Barta and Temple with polynomials for a Coulomb-plus-linear potential in a disc

(a) A particle in the unit disc, with ψ = 0 on the boundary, has H = −∇² + V with V = 8r − 2/r (ħ²/2m = 1). E₀ is its lowest energy with angular momentum ℓ = 1. Enclose E₀.
(b) As in (a), with V = 8r − 3/r.
(c) As in (a), with V = 8r − 4/r.

Bounds are rounded outwards (lower ones down, upper ones up), the second level without V is rounded down, and energy variances are rounded up. Gaps and percentages come from the rounded numbers as printed.

(a) Writing ψ = re^(iθ)f(r) makes f a radial function in 4 dimensions, with ∇²f = f″ + 3f′/r and weight r³.

If f > 0 inside, Barta's inequality gives E₀ ≥ inf U, where U = Hf/f.

For f = (1 − r)(1 − 3r/5) = 1 − 8r/5 + 3r²/5, Hf = 14/(5r) − 8/5 + 34r/5 − 64r²/5 + 24r³/5, and
  r(5 − 3r)(U − 68/5) = 14 − 62r + 404r²/5 − 24r³ = (r − 1/2)²(56 − 24r) + 4r²/5 ≥ 0
so E₀ ≥ 68/5 = 13.6.

Without V the second level of this sector is j² > 49, with j the second zero of the Bessel function of order 1. As for hydrogen, −(1/10)∇² − 2/r ≥ −(2/3)²/(1/10) = −40/9, which leaves 9/10 of the kinetic energy. As
  V + 2/r = 8r ≥ 0
H's second level is E₁ ≥ 441/10 − 40/9 > 39 = ρ. If E₁ ≥ ρ, then (H − E₀)(H − ρ) ≥ 0, so a state of mean energy η < ρ and variance σ² gives Temple's bounds η − σ²/(ρ − η) ≤ E₀ ≤ η.

For f = 1 − r − r²/2 + r³/2, (H − 15)f = 1/r − 9 + 33r/2 − 3r²/2 − 23r³/2 + 4r⁴. Averaging over the normalized measure, ⟨rⁿ⟩ = 4/(n + 4). Then
  ‖f‖² = ⟨1 − 2r + 2r³ − 3r⁴/4 − r⁵/2 + r⁶/4⟩ = 1 − 8/5 + 8/7 − 3/8 − 2/9 + 1/10 = 23/504
  (f, (H − 15)f) = ⟨1/r − 10 + 25r − 13r² − 91r³/4 + 49r⁴/2 + r⁵ − 31r⁶/4 + 2r⁷⟩ = 4/3 − 10 + 20 − 26/3 − 13 + 49/4 + 4/9 − 31/10 + 8/11 = −23/1980
  ‖(H − 15)f‖² = ⟨1/r² − 18/r + 114 − 300r + 1105r²/4 + 331r³/2 − 1797r⁴/4 + 333r⁵/2 + 481r⁶/4 − 92r⁷ + 16r⁸⟩ = 2 − 24 + 114 − 240 + 1105/6 + 662/7 − 1797/8 + 74 + 481/10 − 368/11 + 16/3 = 283/3080
so η = 15 + (−23/1980)/(23/504) = 811/55 and σ² = (283/3080)/(23/504) − (14/55)² < 1.95. Thus E₀ ≥ 811/55 − 1.95/(39 − 811/55) > 14.665.

So 14.665 ≤ E₀ ≤ 14.746, a gap of 0.54% of the kinetic energy (15.0). Numerically (uncertified) E₀ ≈ 14.7179. On the same scale the lower bounds 13.600 and 14.665 miss it by 7.5% and 0.35%, and the upper by 0.19%.

(b) For f = (1 − r)(1 − 3r/5) = 1 − 8r/5 + 3r²/5, Hf = 9/(5r) + 31r/5 − 64r²/5 + 24r³/5, and
  r(5 − 3r)(U − 57/5) = 9 − 48r + 371r²/5 − 24r³ = (r − 2/5)²(55 − 24r) + (1/5 − 4r/25) ≥ 0
so E₀ ≥ 57/5 = 11.4.

As for hydrogen, −(1/6)∇² − 3/r ≥ −1²/(1/6) = −6, which leaves 5/6 of the kinetic energy. As
  V + 3/r = 8r ≥ 0
H's second level is E₁ ≥ 245/6 − 6 > 34 = ρ.

For f = 1 − 8r/5 + 3r²/5, (H − 12)f = 9/(5r) − 12 + 127r/5 − 20r² + 24r³/5. Averaging over the normalized measure, ⟨rⁿ⟩ = 4/(n + 4). Then
  ‖f‖² = ⟨1 − 16r/5 + 94r²/25 − 48r³/25 + 9r⁴/25⟩ = 1 − 64/25 + 188/75 − 192/175 + 9/50 = 31/1050
  (f, (H − 12)f) = ⟨9/(5r) − 372/25 + 1142r/25 − 1696r²/25 + 1301r³/25 − 492r⁴/25 + 72r⁵/25⟩ = 12/5 − 372/25 + 4568/125 − 3392/75 + 5204/175 − 246/25 + 32/25 = 38/2625
  ‖(H − 12)f‖² = ⟨81/(25r²) − 216/(5r) + 5886/25 − 3408r/5 + 28561r²/25 − 5656r³/5 + 16096r⁴/25 − 192r⁵ + 576r⁶/25⟩ = 162/25 − 288/5 + 5886/25 − 13632/25 + 57122/75 − 3232/5 + 8048/25 − 256/3 + 1152/125 = 26/375
so η = 12 + (38/2625)/(31/1050) = 1936/155 and σ² = (26/375)/(31/1050) − (76/155)² < 2.11. Thus E₀ ≥ 1936/155 − 2.11/(34 − 1936/155) > 12.392.

So 12.392 ≤ E₀ ≤ 12.491, a gap of 0.65% of the kinetic energy (15.2). Numerically (uncertified) E₀ ≈ 12.4719. On the same scale the lower bounds 11.400 and 12.392 miss it by 7.1% and 0.53%, and the upper by 0.13%.

(c) For f = (1 − r)(1 − 3r/5) = 1 − 8r/5 + 3r²/5, Hf = 4/(5r) + 8/5 + 28r/5 − 64r²/5 + 24r³/5, and
  r(5 − 3r)(U − 17/2) = 4 − 61r/2 + 131r²/2 − 24r³ = (r − 1/4)²(40 − 24r) + (27/2)(r − 1/3)² ≥ 0
so E₀ ≥ 17/2 = 8.5.

For f = (1 − r)(1 − r + 3r²/10) = 1 − 2r + 13r²/10 − 3r³/10, Hf = 2/r − 12/5 + 73r/10 − 74r²/5 + 52r³/5 − 12r⁴/5, and
  r(1 − r)(10 − 10r + 3r²)(U − 28/3) = 20 − 352r/3 + 779r²/3 − 808r³/3 + 132r⁴ − 24r⁵ = (r − 1/2)²[(1 − r)[(1 − r)(60 − 24r) + 34/3] + 23/12] + (49/12)(r − 9/14)² ≥ 0
so E₀ ≥ 28/3 > 9.333.

As for hydrogen, −(1/5)∇² − 4/r ≥ −(4/3)²/(1/5) = −80/9, which leaves 4/5 of the kinetic energy. As
  V + 4/r = 8r ≥ 0
H's second level is E₁ ≥ 196/5 − 80/9 > 30 = ρ.

For f = 1 − 5r/3 + 2r²/3, (H − 10)f = 1/r − 26/3 + 22r − 20r² + 16r³/3. Averaging over the normalized measure, ⟨rⁿ⟩ = 4/(n + 4). Then
  ‖f‖² = ⟨1 − 10r/3 + 37r²/9 − 20r³/9 + 4r⁴/9⟩ = 1 − 8/3 + 74/27 − 80/63 + 2/9 = 5/189
  (f, (H − 10)f) = ⟨1/r − 31/3 + 334r/9 − 562r²/9 + 160r³/3 − 200r⁴/9 + 32r⁵/9⟩ = 4/3 − 31/3 + 1336/45 − 1124/27 + 640/21 − 100/9 + 128/81 = 13/2835
  ‖(H − 10)f‖² = ⟨1/r² − 52/(3r) + 1072/9 − 1264r/3 + 2524r²/3 − 8752r³/9 + 1904r⁴/3 − 640r⁵/3 + 256r⁶/9⟩ = 2 − 208/9 + 1072/9 − 5056/15 + 5048/9 − 35008/63 + 952/3 − 2560/27 + 512/45 = 34/945
so η = 10 + (13/2835)/(5/189) = 763/75 and σ² = (34/945)/(5/189) − (13/75)² = 7481/5625. Thus E₀ ≥ 763/75 − (7481/5625)/(30 − 763/75) = 15028/1487 > 10.106.

So 10.106 ≤ E₀ ≤ 10.174, a gap of 0.44% of the kinetic energy (15.5). Numerically (uncertified) E₀ ≈ 10.1648. On the same scale the lower bounds 8.500, 9.333 and 10.106 miss it by 11%, 5.4% and 0.38%, and the upper by 0.059%.